Two bosons and an impurity in a one-dimensional trap

Two identical bosons A of mass 3 and an atom B of mass 2 move on a continuous line, each in a harmonic trap with ħ = ω = 1. Pairs repel by gδ(x − x′), with g(AA) = 0.5 and g(AB) = 0.5. E is the third level of odd parity of the internal motion, without the centre of mass's ½.

Bounds are rounded outwards (lower ones down, upper ones up). Gaps come from the printed numbers.

In mass-scaled coordinates this is a plane oscillator, where a pair of reduced mass μ makes a δ line of strength γ = g√μ: 0.5√(3/2) = 0.61237 for AA and 0.5√(6/5) = 0.54772 for AB. Each ordering fills a wedge of angle φ, with cos²φ = (3/2) × (6/5)/3² = 1/5 (63.435°) for AAB and cos²φ = (6/5) × (6/5)/2² = 9/25 (53.130°) for ABA. Free levels are 2, 4, 4, 6, 6, 6, 8, 8, …, and hard cores on all three pairs give 1 + 360°/63.435° in AAB, so 4 ≤ E ≤ 6.676.

In the free states with (3, 0) and (1, 2) quanta along and across AA, √π V = 0.61237 × [[1, 0], [0, 1/2]] + 2 × 0.54772 × [[1/5, −0.1386], [−0.1386, 29/50]] ≈ [[0.831, −0.152], [−0.152, 0.942]], with eigenvalues 0.725 and 1.048, so first order estimates 4 + 1.048/√π = 4.591.

Weinstein weakens each line by letting it act on only n Hermite modes. With G their free resolvent, each negative eigenvalue of 1/γ + G(ε) is a level lifted above ε. Take ε = 4.28 and the mode x exp(−x²/2), which leaves 2.78 for the motion across. On one line G = Γ(−1.14)/2Γ(−0.64) = −0.8945. Between lines whose directions differ by θ, √π G = Σⱼ C(2j, j) 4⁻ʲ cos²ʲ⁻¹θ (cos²θ − 2j sin²θ)/(2j + 2 − ε):
AA and AB, θ = 63.435°: √(1/5) × [−1/2.28 + (7/10)/0.28 − (9/40)/1.72 − (23/400)/3.72 − (217/16000)/5.72 + …], so the whole series gives G = 0.4825
AB and the other AB, θ = 180° − 53.130°: −√(9/25) × [−1/2.28 + (23/50)/0.28 − (297/1000)/1.72 − 0.141/3.72 − 0.0607/5.72 + …], so G = −0.3312.
On AA and the normalized sum of the AB modes (whose coupling to AA gains √2), 1/γ + G = [[1.6330 − 0.8945, 0.6824], [0.6824, 1.8257 − 0.8945 − 0.3312]], with eigenvalues −0.017 and 1.36. Of three free levels under 4.28, two can stay, so E ≥ 4.28. At 4.33, [[0.901, 0.549], [0.549, 0.846]] lifts zero of three, too few.

Rayleigh–Ritz with polynomials in each wedge's polar coordinates gives upper bounds. Gaps are relative to the shift from 4, about 0.518.
n | trial functions | lower | upper | gap | time
1 | hard cores | 4.28 | 6.68 | 463% | 40 ms
2 | 12 | 4.51 | 4.70 | 37% | 50 ms
4 | 40 | 4.517706 | 4.517723 | 0.0033% | 60 ms
8 | 84 | 4.51771154 | 4.51771170 | 3.1×10⁻⁵% | 80 ms
So 4.51771154 ≤ E ≤ 4.51771170. Eight modes give 4.327 without AA (whose trial ⟨V⟩ is 0.178) and 4.274 without AB (whose trial ⟨V⟩ is 0.272).

The same methods enclose the other low levels of this symmetry.
level | free | bounds (lower at n = 8) | all cores hard
lowest | 2 | [2.396254, 2.396258] | 1 + 180°/63.435° ≈ 3.838 in AAB
second | 4 | [4.346633, 4.346641] | 3 + 180°/63.435° ≈ 5.838 in AAB
fourth | 6 | [6.283952, 6.283959] | 1 + 360°/53.130° ≈ 7.776 in ABA
fifth | 6 | [6.337400, 6.337409] | 5 + 180°/63.435° ≈ 7.838 in AAB
sixth | 6 | [6.485688, 6.485690] | 3 + 360°/63.435° ≈ 8.675 in AAB

Scaling all couplings:
g(AA), g(AB) | lower at n = 16 | upper
0.05, 0.05 | 4.0583375 | 4.0583376
0.25, 0.25 | 4.2765213 | 4.2765214
1, 1 | 4.9105579 | 4.9105580
5, 5 | 6.0808604 | 6.0808605